Consistent marginals for the spin-½ Heisenberg J₁–J₂ chain with ring exchange

Each site n ∈ ℤ has a spin Sₙ of length ½ (ħ = 1), and

H = Σₙ [Sₙ·Sₙ₊₁ + 1.5 Sₙ·Sₙ₊₂ − 0.2 R(Sₙ, Sₙ₊₁, Sₙ₊₃, Sₙ₊₂)],

where R is the cyclic permutation of four spins plus its inverse. Bound the ground-state energy per site, e, by requiring a cluster's density matrix to look translation invariant.

Gaps and percentages come from the printed, rounded numbers, unless stated otherwise.

On S₁…S₆, sharing each term equally among its copies gives

K = (1/5) (S₁·S₂ + S₂·S₃ + S₃·S₄ + S₄·S₅ + S₅·S₆) + (3/8) (S₁·S₃ + S₂·S₄ + S₃·S₅ + S₄·S₆) − (1/15) [R(S₁, S₂, S₄, S₃) + R(S₂, S₃, S₅, S₄) + R(S₃, S₄, S₆, S₅)],

whose translates add up to H. The sectors of K begin at −1.027 for total spin 0 (5 multiplets), −0.812 for 1 (9), −0.093 for 2 (5) and 0.225 for 3 (1). So e ≥ −1.027 (bounds are verified and rounded outwards). Averaged over translations, the true state has the same reduced density matrix (marginal) on S₁…S₅ and S₂…S₆, and minimizing ⟨K⟩ under that condition raises the bound to −0.856. To see what matters, each row below requires one more operator to have the same mean on all its copies in the cluster. Each was picked for its gain and simplicity, from up to 13 tried at that step.

operator | copies' means in the previous optimal density matrix | e ≥ | part of the full gain so far | lost if only this row is dropped (from unrounded values)
Sₙ·Sₙ₊₁ | −0.49, 0.11, −0.26, 0.11, −0.49 | −0.880 | 86% | 52%
Sₙ·Sₙ₊₃ | 0.117, 0.176, 0.117 | −0.863 | 96% | 13%
(Sₙ·Sₙ₊₁)(Sₙ₊₂·Sₙ₊₃) | 0.126, 0.152, 0.126 | −0.860 | 98% | 2%
(Sₙ·Sₙ₊₄)(Sₙ₊₁·Sₙ₊₂) | 0.060, 0.019 | −0.857 | 99% | 2%

The multipliers of these conditions add terms that cancel between translates. Rounded, they give the certificate

K′ = −0.1 S₁·S₂ + 0.38 S₂·S₃ + 0.32 S₃·S₄ + 0.5 S₄·S₅ − 0.1 S₅·S₆ + 0.38 S₁·S₃ + 0.37 S₂·S₄ + 0.37 S₃·S₅ + 0.38 S₄·S₆ − 0.06 R(S₁, S₂, S₄, S₃) − 0.08 R(S₂, S₃, S₅, S₄) − 0.06 R(S₃, S₄, S₆, S₅) − 0.3 S₁·S₄ + 0.46 S₂·S₅ − 0.16 S₃·S₆ − 0.08 (S₁·S₂)(S₃·S₄) + 0.3 (S₂·S₃)(S₄·S₅) − 0.22 (S₃·S₄)(S₅·S₆) + 0.16 (S₁·S₅)(S₂·S₃) − 0.16 (S₂·S₆)(S₃·S₄).

The sectors of K′ begin at −0.865001 for total spin 0, −0.861 for 1, −0.455 for 2 and 0.225 for 3. So e ≥ −0.86501. The last row's −0.857 uses the multipliers before rounding, and the full −0.856 uses all the conditions, in separate certificates.

Matrix-product states of bond dimension χ give e ≤ −0.541 (χ = 2), −0.741 (χ = 4), −0.759 (χ = 8) and −0.764 (χ = 16 to 32). The best product state found has −0.401, so the correlation energy is about 0.363. The table's three lower bounds impose no condition, equal means for the terms of H, and equal marginals. The gap from the third to −0.764 is given relative to the correlation energy.

cluster | states | no condition | terms of H | marginals | gap | time
S₁…S₄ | 16 | −1.480 | −1.325 | −1.325 | 155% | 0.02 s
S₁…S₅ | 32 | −1.076 | −0.910 | −0.910 | 40% | 0.04 s
S₁…S₆ | 64 | −1.027 | −0.877 | −0.856 | 25% | 0.06 s
S₁…S₇ | 128 | −0.878 | −0.844 | −0.840 | 21% | 0.08 s
S₁…S₈ | 256 | −0.956 | −0.841 | −0.840 | 21% | 0.1 s
S₁…S₉ | 512 | −0.889 | −0.813 | −0.802 | 10% | 0.3 s
S₁…S₁₀ | 1024 | −0.901 | −0.807 | −0.802 | 10% | 2 s

Hence −0.802 ≤ e ≤ −0.764. The lower bound comes from the marginals on S₁…S₉, by a separate certificate that is not printed. On S₁…S₁₀, operators outside H close 12% of the gap left at −0.807.

uncertified mean | optimum on 6 spins | on 10 | trial state
Sₙ·Sₙ₊₁ | −0.082 | −0.153 | −0.111
Sₙ·Sₙ₊₂ | −0.448 | −0.348 | −0.372
R(Sₙ, Sₙ₊₁, Sₙ₊₃, Sₙ₊₂) | 0.504 | 0.633 | 0.478
Sₙ·Sₙ₊₃ | 0.089 | 0.156 | 0.089
(Sₙ·Sₙ₊₁)(Sₙ₊₂·Sₙ₊₃) | 0.127 | 0.146 | 0.134
(Sₙ·Sₙ₊₄)(Sₙ₊₁·Sₙ₊₂) | 0.001 | 0.044 | 0.018

The optimum has entropy 1.94 bits on S₁…S₆ but 2.22 on S₁…S₅, a drop that no translation-invariant state can have. On S₁…S₁₀ the drop is 1.0 bits.

With coefficient g on O = R(Sₙ, Sₙ₊₁, Sₙ₊₃, Sₙ₊₂), equal marginals within S₁…S₈ and freshly optimized trial states with χ ≤ 16 give:

g | e ≥ | e ≤ | product state | gap | ⟨O⟩ at the optimum | in the trial state
−0.1 | −0.797 | −0.719 | −0.398 | 24% | 0.406 | 0.412
−0.2 | −0.840 | −0.764 | −0.401 | 21% | 0.452 | 0.480
−0.3 | −0.887 | −0.814 | −0.405 | 18% | 0.490 | 0.525
−0.4 | −0.940 | −0.868 | −0.409 | 16% | 0.600 | 0.555
−0.6 | −1.067 | −0.983 | −0.575 | 21% | 0.653 | 0.588